A Delsarte–Yudin test of an eigenspace embedding of the point graph of a generalized hexagon of order (2, 2) as a ground state of exp(−2r)/r on S¹³

N = 63 classical particles lie on the unit sphere in ℝ¹⁴, and r is the chord between two. The energy E sums exp(−2r)/r over all 1953 pairs, and E₀ is its minimum. The candidate is the vertices of the point graph of a generalized hexagon of order (2, 2), which is distance-regular with intersection array {6, 4, 4; 1, 1, 3}, projected on the eigenspace −3 of its adjacency matrix and normalized.

Bounds are rounded outwards (lower ones down, upper ones up). Unlike other decimals, differences from a bound (also as percentages) use its printed value, and shares of the slack are rounded so that they add up.

A vertex has 6, 24, 32 others at graph distances 1, 2, 3. The eigenvalue equation for the inner products t_i at distance i reads 6t₁ = −3, 1 + t₁ + 4t₂ = −3t₁, t₁ + t₂ + 4t₃ = −3t₂, so they are −1/2, 1/4, −1/8. Their squares sum to 9/2 over all vertices, which confirms the dimension 63/(9/2) = 14.

Write exp(−2r)/r as f(t), with t = x·y = 1 − r²/2. The zonal polynomials of S¹³ are P₁ = t, P₂ = (14t² − 1)/13, P₃ = (16t³ − 3t)/13, P₄ = (96t⁴ − 32t² + 1)/65, P₅ = (24t⁵ − 12t³ + t)/13, … Decimals are calculated from unrounded values, and then rounded.
t | partners n | f | P₂ | P₃ | P₄ | P₅
−1/2 | 6 | 0.0180717 | 5/26 | −1/26 | −1/65 | 1/52
−1/8 | 32 | 0.0331914 | −25/416 | 11/416 | 67/8320 | −419/53248
1/4 | 24 | 0.0704944 | −1/104 | −1/26 | −1/104 | 11/1664
So E/N = ½ Σ n f = 1.43121. The candidate's structure factors S_k = 1 + Σ n P_k are S₁ = 0, S₂ = 0, S₃ = 9/13, S₄ = 243/260, S₅ = 1701/1664, so it's a 2-design. Any configuration's S_k are sums of squares, and for h = Σ c_k P_k,
2E/N = 63c₀ − h(1) + Σ n (f − h) + Σ_(k≥1) c_k S_k.
A bound needs h ≤ f and c₁, c₂, … ≥ 0.

Interpolating f at its own −1/2, −1/2, −1/8, −1/8, 1/4, 1/4 gives Newton coefficients 0.0180717, 0.0268913, 0.0358075, 0.0374041, 0.0533812, 0.0714348, and h = 0.0507188 + 0.105745 P₁ + 0.133147 P₂ + 0.125416 P₃ + 0.0845108 P₄ + 0.0386938 P₅. It proves E₀/N ≥ 1.3285, and misses the candidate by (c₃S₃ + c₄S₄ + c₅S₅)/2 ≈ 0.103.

In an ideal 3-design, the 62 partners would have Σt = −1, Σt² = 7/2, Σt³ = −1. Gauss quadrature puts them at the roots of 96t² + 26t − 5, that is at −0.4008, 0.13, with weights 17.07, 44.93. Let h touch f nearby. The divided differences of f at −2/5, −2/5, 1/7, 1/7 are
order 0: 0.0210375, 0.0210375, 0.0556812, 0.0556812
order 1: 0.032658, 0.0638174, 0.117535
order 2: 0.0573989, 0.0989538
order 3: 0.0765485
Newton's products expand as
t + 2/5 = 2/5 + P₁
(t + 2/5)² = 81/350 + (4/5) P₁ + (13/14) P₂
(t + 2/5)²(t − 1/7) = 59/2450 + (653/2800) P₁ + (299/490) P₂ + (13/16) P₃
So h = 0.0492278 + 0.0964293 P₁ + 0.100009 P₂ + 0.0621956 P₃. The slack f − h = (t + 2/5)²(t − 1/7)² f⁽⁴⁾(ξ)/24 is nonnegative, like every derivative of f. Hence E₀/N ≥ (63c₀ − h(1))/2 ≈ (63 × 0.0492278 − 0.307862)/2, and
1.3967 ≤ E₀/N ≤ 1.4313.

These bounds differ by 0.0346, which is 22% of the 0.158 saved over random positions. Of the slack, 1.9% comes from t = −1/2, 17.8% from t = −1/8, 17.8% from t = 1/4 and 62.5% from S₃. The candidate is not a ground state: numerical descent reaches a verified E/N ≤ 1.3991, which is below the candidate's E/N by 0.0321, or 93% of the gap. So 1.3967 ≤ E₀/N ≤ 1.3991.

Lower degrees give 1.25 (degree 1, contacts at −0.016) and 1.341 (degree 2, contacts at −1, 0.041).